Frustrating spins 3/2 on a triangular bipyramid

All 5 sites have spin s = 3/2. H = Σ J Sᵢ·Sⱼ over 9 bonds:
J = 1 on 1–2, 1–3, 1–5, 2–4, 3–4
J = x on 1–4, 2–3, 2–5, 3–5
As x rises from 0, bound the first point x* at which the ground state's total spin changes.

Bounds are rounded outwards (lower ones down, upper ones up), and the intercepts and slopes of the states' lines are rounded up. Percentages come from the printed bounds.

Write H = A + xB. For x ≤ 0, Lieb–Mattis applies to the sublattices {1,4} and {2,3,5}, of spins 2×3/2 = 3 and 3×3/2 = 9/2, so S = 3/2. Let E be the lowest energy with S = 3/2, and F that of the other 7 sectors. Certified diagonalization (<0.1 s) gives, at x = 0:
S | multiplets | energy ≥ | slope ⟨B⟩ ≤
1/2 | 20 | −12.325 | 3.915
3/2 | 34 | −14.037 | 8.569
5/2 | 36 | −12.229 | 8.250
7/2 | 30 | −9.523 | 8.116
9/2 | 20 | −5.852 | 8.164
The 3 sectors left out have energy ≥ −1.172.

Split B into solvable pieces, with S(…) summing spins:
  0.5 S(2,3,5)² ≥ 0.5×(1/2)×(3/2) = 0.375
  S₁·S₄ ≥ −(3/2)×(3/2 + 1) = −3.75
Subtract the squares' s(s+1) terms, 1.5×3.75 = 5.625. So B ≥ 0.375 − 3.75 − 5.625 = −9. By Weyl, F ≥ −12.325 − 9x while E's state at x = 0 gives E ≤ −14.036 + 8.569x, so x* ≥ 1.711/17.569 ≥ 0.0973.

E and F are concave, so they lie above their chords and below their states' lines ⟨A⟩ + x⟨B⟩. The spin holds while one of E's lines is under F's chords, and has changed once one of F's lines is under E's chords. A coarse scan first finds the spin changed at x = 0.5, so start there.
x = 0.5: E ≥ −10.29 with line −12.661 + 4.744x, and F ≥ −10.793 (S = 1/2) with line −11.526 + 1.468x.
  −14.036 + 8.569x minus F's chord is −1.711 at 0 and 1.0415 at 0.5, so x* ≥ 0.5×1.711/2.7525 ≥ 0.31.
  −11.526 + 1.468x minus E's chord is 2.511 at 0 and −0.502 at 0.5, so x* ≤ 0.5×2.511/3.013 ≤ 0.42.
x = 0.35: E ≥ −11.204 with line −13.707 + 7.153x, and F ≥ −11.114 (S = 1/2) with line −12.066 + 2.722x.
  [0, 0.35] is safe: at worst, at 0.35, −11.203 < −11.114.
  −13.707 + 7.153x minus F's chord is −0.08945 at 0.35 and 0.6625 at 0.5, so x* ≥ 0.35 + 0.15×0.08945/0.75195 ≥ 0.3678.
  −12.066 + 2.722x minus E's chord is 0.0907 at 0.35 and −0.415 at 0.5, so x* ≤ 0.35 + 0.15×0.0907/0.5057 ≤ 0.3770.
x = 0.38: E ≥ −10.9942 with line −13.5835 + 6.8141x, and F ≥ −11.0348 (S = 1/2) with line −11.9909 + 2.5162x.
  −13.5835 + 6.8141x minus F's chord is −0.084565 at 0.35 and 0.040658 at 0.38, so x* ≥ 0.35 + 0.03×0.084565/0.125223 ≥ 0.3702.
  −11.9909 + 2.5162x minus E's chord is 0.09377 at 0.35 and −0.040544 at 0.38, so x* ≤ 0.35 + 0.03×0.09377/0.134314 ≤ 0.3710.

So 0.3702 ≤ x* ≤ 0.3710. The width is 0.22% of the lower end, and Weyl's bound reached 26% of that end. To first order in x, S = 1/2 would cross at (−12.325 + 14.037)/(8.569 − 3.915) ≈ 0.368. Classical spins start to cant near 0.310. Further diagonalization finds a ground state with S = 1/2 at x = 0.372, 0.5, 1, 1.5, 2, 3, 5 and 10.